From D towards DQG, one inequality at a time: H₂GeO, (4e, 4o)

The model geometry is planar C2v, with these bond lengths in Å: Ge–O 1.63; each Ge–H 1.54. Angle: H1–Ge–H2 114°. H is the Coulomb Hamiltonian of 4 electrons in the 4 natural orbitals of a ¹A₁ CASSCF/cc-pVDZ solution, with 19 inner orbitals (10 a₁, 1 a₂, 3 b₁, 5 b₂) kept full. This finite model is defined by its integrals in double precision, and its lower bounds say nothing about the continuum.

Orbitals (C2v labels; main atomic weights):
1 (a₁): σ(Ge–O); O 2p 71%, Ge 4p 16%
2 (b₁): π(Ge–O); O 2p 72%, Ge 4p 27%
3 (b₁): π*(Ge–O); Ge 4p 64%, O 2p 26%, non-valence 10%
4 (a₁): σ*(Ge–O); Ge 4s 28%, Ge 4p 24%, O 2p 21%, non-valence 14%

The determinant Φ with occupations |2200⟩ lies at −2151.2916 hartree. E is H's lowest singlet eigenvalue, in millihartree (mEh) from there, and −E will be called the correlation energy. Starting from the D lower bound, how much does each short violated inequality of type Q or G buy?

Energy bounds are rounded outwards (lower ones down, upper ones up). The gaps and percentages that follow come from the printed numbers.

⟨H⟩ is linear in the one- and two-electron density matrices (the moments), so its minimum under conditions that every state obeys is a lower bound, here certified in interval arithmetic. The minimizing moments are called the optimum. With annihilators a, occupations n = a†a and their total N, ⟨B†B⟩ ≥ 0 for any linear combination B of monomials aa (D), a†a† (Q) or a†a (G). The moments are spin-invariant, and obey the sum rules ⟨X(N − 4)⟩ = ⟨XS_z⟩ = 0 for X = 1 or a†a.

Full CI (12 ¹A₁ functions) gives a state Ψ with the leading weights |2200⟩ 0.9458, |2020⟩ 0.0258, |1111⟩ 0.0187, |0202⟩ 0.0079, |0022⟩ 0.0009, |2002⟩ 0.0004 and occupations 1.963, 1.927, 0.073, 0.037. Ψ proves E ≤ −78.26 and is numerically exact, so a lower bound's gap to that is its own slack. D gives E ≥ −327.0, a gap of 318% of the correlation energy, and DQG gives E ≥ −80.51 (2.9%, in 0.02 s). Each step below finds a few monomials that expose a violation in the last optimum, imposes the condition on all their combinations (a small block of its matrix), and minimizes again. Progress is given as a share of the way from D to DQG. Moments are uncertified, and those of the D optimum include the occupations 1.828, 1.827, 0.173, 0.172.

Step 1. The optimum violates G on orbitals 1 [σ(Ge–O)] and 2 [π(Ge–O)]. Take B₁ = a†₂↓a₁↓ and B₂ = a†₁↑a₂↑.
rounded mean of | Ψ | D
B₁†B₁ = n₁↓(1−n₂↓) = n₁↓ − n₁↓n₂↓ | 0.033 | 0.001
B₂†B₂ = (1−n₁↑)n₂↑ = n₂↑ − n₁↑n₂↑ | 0.015 | 0.000
B₁†B₂ = a†₁↓a₂↓a†₁↑a₂↑ = a†₁↑a†₁↓a₂↓a₂↑ | 0.005 | −1.370
In the last column B₂ has a mean square of about zero, which by Cauchy–Schwarz leaves no room for such a cross term. For B = B₁ + B₂, ⟨B†B⟩ = 0.001 + 0.000 − 2×1.370 = −2.739, against 0.058 in Ψ. Then E ≥ −298.4, up by 28.6, and 12% of the way.

Step 2. The optimum violates G on orbitals 1 [σ(Ge–O)] and 2 [π(Ge–O)]. For B = a†₁↑a₂↓, B†B = (1−n₁↑)n₂↓ = n₂↓ − n₁↑n₂↓ has the mean 0.011 in Ψ, but −0.906 in that optimum. Then E ≥ −270.6, up by 27.8, and 23% of the way.

Step 3. The optimum violates G on orbitals 1 [σ(Ge–O)], 2 [π(Ge–O)], 3 [π*(Ge–O)] and 4 [σ*(Ge–O)]. Take B₁ = a†₃↑a₂↑, B₂ = a†₂↓a₃↓ and B₃ = a†₁↑a₄↑.
rounded mean of | Ψ | after step 2
B₁†B₁ = n₂↑(1−n₃↑) = n₂↑ − n₂↑n₃↑ | 0.962 | 0.903
B₂†B₂ = (1−n₂↓)n₃↓ = n₃↓ − n₂↓n₃↓ | 0.035 | 0.097
B₃†B₃ = (1−n₁↑)n₄↑ = n₄↑ − n₁↑n₄↑ | 0.017 | 0.095
B₁†B₂ = a†₂↑a₃↑a†₂↓a₃↓ = a†₂↑a†₂↓a₃↓a₃↑ | −0.159 | −0.295
B₁†B₃ = a†₂↑a₃↑a†₁↑a₄↑ = −a†₁↑a†₂↑a₄↑a₃↑ | 0.049 | 0.292
B₂†B₃ = a†₃↓a₂↓a†₁↑a₄↑ = −a†₁↑a†₃↓a₄↑a₂↓ | −0.012 | 0.002
For B = B₁ + 2B₂ − 2B₃, the last column gives ⟨B†B⟩ = 0.903 + 4×0.097 + 4×0.095 − 4×0.295 − 4×0.292 − 8×0.002 = −0.693, against 0.434 in Ψ. Then E ≥ −225.7, up by 44.9, and 41% of the way.

Step 4. The optimum violates G on orbitals 3 [π*(Ge–O)] and 4 [σ*(Ge–O)]. For B = a†₄↑a₃↓, B†B = n₃↓(1−n₄↑) = n₃↓ − n₃↓n₄↑ has the mean 0.029 in Ψ, but −0.039 in that optimum. Then E ≥ −217.4, up by 8.3, and 44% of the way.

Step 5. The optimum violates G on orbitals 1 [σ(Ge–O)], 2 [π(Ge–O)] and 3 [π*(Ge–O)]. Take B₁ = a†₁↑a₃↓ and B₂ = a†₁↑a₂↓.
rounded mean of | Ψ | after step 4
B₁†B₁ = (1−n₁↑)n₃↓ = n₃↓ − n₁↑n₃↓ | 0.007 | 0.035
B₂†B₂ = (1−n₁↑)n₂↓ = n₂↓ − n₁↑n₂↓ | 0.011 | 0.000
B₁†B₂ = (1 − n₁↑)a†₃↓a₂↓ | −0.001 | −0.087
In the last column B₂ has a mean square of about zero, which by Cauchy–Schwarz leaves no room for such a cross term. For B = B₁ + B₂, ⟨B†B⟩ = 0.035 + 0.000 − 2×0.087 = −0.139, against 0.016 in Ψ. Then E ≥ −214.9, up by 2.5, and 45% of the way.

Step 6. The optimum violates G on orbitals 1 [σ(Ge–O)], 2 [π(Ge–O)], 3 [π*(Ge–O)] and 4 [σ*(Ge–O)]. Take B₁ = a†₄↓a₁↓, B₂ = a†₁↑a₄↑ and B₃ = a†₂↑a₃↑.
rounded mean of | Ψ | after step 5
B₁†B₁ = n₁↓(1−n₄↓) = n₁↓ − n₁↓n₄↓ | 0.980 | 0.916
B₂†B₂ = (1−n₁↑)n₄↑ = n₄↑ − n₁↑n₄↑ | 0.017 | 0.084
B₃†B₃ = (1−n₂↑)n₃↑ = n₃↑ − n₂↑n₃↑ | 0.035 | 0.077
B₁†B₂ = a†₁↓a₄↓a†₁↑a₄↑ = a†₁↑a†₁↓a₄↓a₄↑ | −0.091 | −0.258
B₁†B₃ = a†₁↓a₄↓a†₂↑a₃↑ = −a†₁↓a†₂↑a₄↓a₃↑ | 0.078 | 0.265
B₂†B₃ = a†₄↑a₁↑a†₂↑a₃↑ = −a†₂↑a†₄↑a₃↑a₁↑ | −0.019 | 0.015
For B = B₁ + 2B₂ − 2B₃, the last column gives ⟨B†B⟩ = 0.916 + 4×0.084 + 4×0.077 − 4×0.258 − 4×0.265 − 8×0.015 = −0.652, against 0.664 in Ψ. Then E ≥ −195.5, up by 19.4, and 53% of the way.

Step 7. The optimum violates G on orbitals 1 [σ(Ge–O)], 2 [π(Ge–O)], 3 [π*(Ge–O)] and 4 [σ*(Ge–O)]. Take B₁ = a†₃↑a₂↑, B₂ = a†₃↓a₂↓ and B₃ = a†₁↑a₄↑.
rounded mean of | Ψ | after step 6
B₁†B₁ = n₂↑(1−n₃↑) = n₂↑ − n₂↑n₃↑ | 0.962 | 0.915
B₂†B₂ = n₂↓(1−n₃↓) = n₂↓ − n₂↓n₃↓ | 0.962 | 0.915
B₃†B₃ = (1−n₁↑)n₄↑ = n₄↑ − n₁↑n₄↑ | 0.017 | 0.060
B₁†B₂ = a†₂↑a₃↑a†₃↓a₂↓ = −a†₂↑a†₃↓a₃↑a₂↓ | 0.008 | 0.007
B₁†B₃ = a†₂↑a₃↑a†₁↑a₄↑ = −a†₁↑a†₂↑a₄↑a₃↑ | 0.049 | 0.191
B₂†B₃ = a†₂↓a₃↓a†₁↑a₄↑ = −a†₁↑a†₂↓a₄↑a₃↓ | 0.078 | 0.259
For B = B₁ + B₂ − 3B₃, the last column gives ⟨B†B⟩ = 0.915 + 0.915 + 9×0.060 + 2×0.007 − 6×0.191 − 6×0.259 = −0.316, against 1.331 in Ψ. Then E ≥ −176.2, up by 19.3, and 61% of the way.

Step 8. The optimum violates Q on orbitals 1 [σ(Ge–O)] and 4 [σ*(Ge–O)]. Take B₁ = a†₁↑a†₁↓ and B₂ = a†₁↑a†₄↓.
rounded mean of | Ψ | after step 7
B₁†B₁ = (1−n₁↑)(1−n₁↓) = 1 − n₁↑ − n₁↓ + n₁↑n₁↓ | 0.009 | 0.040
B₂†B₂ = (1−n₁↑)(1−n₄↓) = 1 − n₁↑ − n₄↓ + n₁↑n₄↓ | 0.009 | 0.002
B₁†B₂ = −(1 − n₁↑)a†₄↓a₁↓ | 0.000 | −0.047
In the last column the cross term's size exceeds the Cauchy–Schwarz limit √(0.040×0.002) = 0.009. For B = B₁ + B₂, ⟨B†B⟩ = 0.040 + 0.002 − 2×0.047 = −0.052, against 0.018 in Ψ. Then E ≥ −175.5, up by 0.7, and 61% of the way.

Step 9. The optimum violates G on orbitals 1 [σ(Ge–O)] and 2 [π(Ge–O)]. Take B₁ = a†₂↑a₁↓ and B₂ = a†₁↑a₂↓.
rounded mean of | Ψ | after step 8
B₁†B₁ = n₁↓(1−n₂↑) = n₁↓ − n₁↓n₂↑ | 0.029 | 0.000
B₂†B₂ = (1−n₁↑)n₂↓ = n₂↓ − n₁↑n₂↓ | 0.011 | 0.000
B₁†B₂ = a†₁↓a₂↑a†₁↑a₂↓ = −a†₁↑a†₁↓a₂↓a₂↑ | −0.005 | 0.028
In the last column B₁ has a mean square of about zero, which by Cauchy–Schwarz leaves no room for such a cross term. For B = B₁ − B₂, ⟨B†B⟩ = 0.000 + 0.000 − 2×0.028 = −0.056, against 0.050 in Ψ. Then E ≥ −174.5, up by 1.0, and 62% of the way.

Step 10. The optimum violates G on orbitals 3 [π*(Ge–O)] and 4 [σ*(Ge–O)]. Take B₁ = a†₄↑a₃↓ and B₂ = a†₃↑a₄↓.
rounded mean of | Ψ | after step 9
B₁†B₁ = n₃↓(1−n₄↑) = n₃↓ − n₃↓n₄↑ | 0.029 | 0.016
B₂†B₂ = (1−n₃↑)n₄↓ = n₄↓ − n₃↑n₄↓ | 0.011 | 0.014
B₁†B₂ = a†₃↓a₄↑a†₃↑a₄↓ = −a†₃↑a†₃↓a₄↓a₄↑ | −0.005 | −0.035
In the last column the cross term's size exceeds the Cauchy–Schwarz limit √(0.016×0.014) = 0.015. For B = B₁ + B₂, ⟨B†B⟩ = 0.016 + 0.014 − 2×0.035 = −0.040, against 0.030 in Ψ. Then E ≥ −173.8, up by 0.7, and 62% of the way.

Some later steps, taken in the same way:
step | type | the block's lowest eigenvalue | E ≥ | of the way | gap over −E
15 | G | −0.016 | −159.8 | 68% | 104%
20 | G | −0.0065 | −157.8 | 69% | 102%
28 | Q | −0.00071 | −157.4 | 69% | 101%

At step 10, withdrawing the block of step 1, 2, 3, 4, 5, 6, 7, 8, 9 or 10 would cost 1.4, under 0.1, 35.6, under 0.1, under 0.1, 24.4, 14.2, 0.9, 1.2 or 0.7 mEh. After step 28 the search finds nothing more to add. After step 28, the whole matrices still have an eigenvalue of −0.027 in Q and −0.19 in G.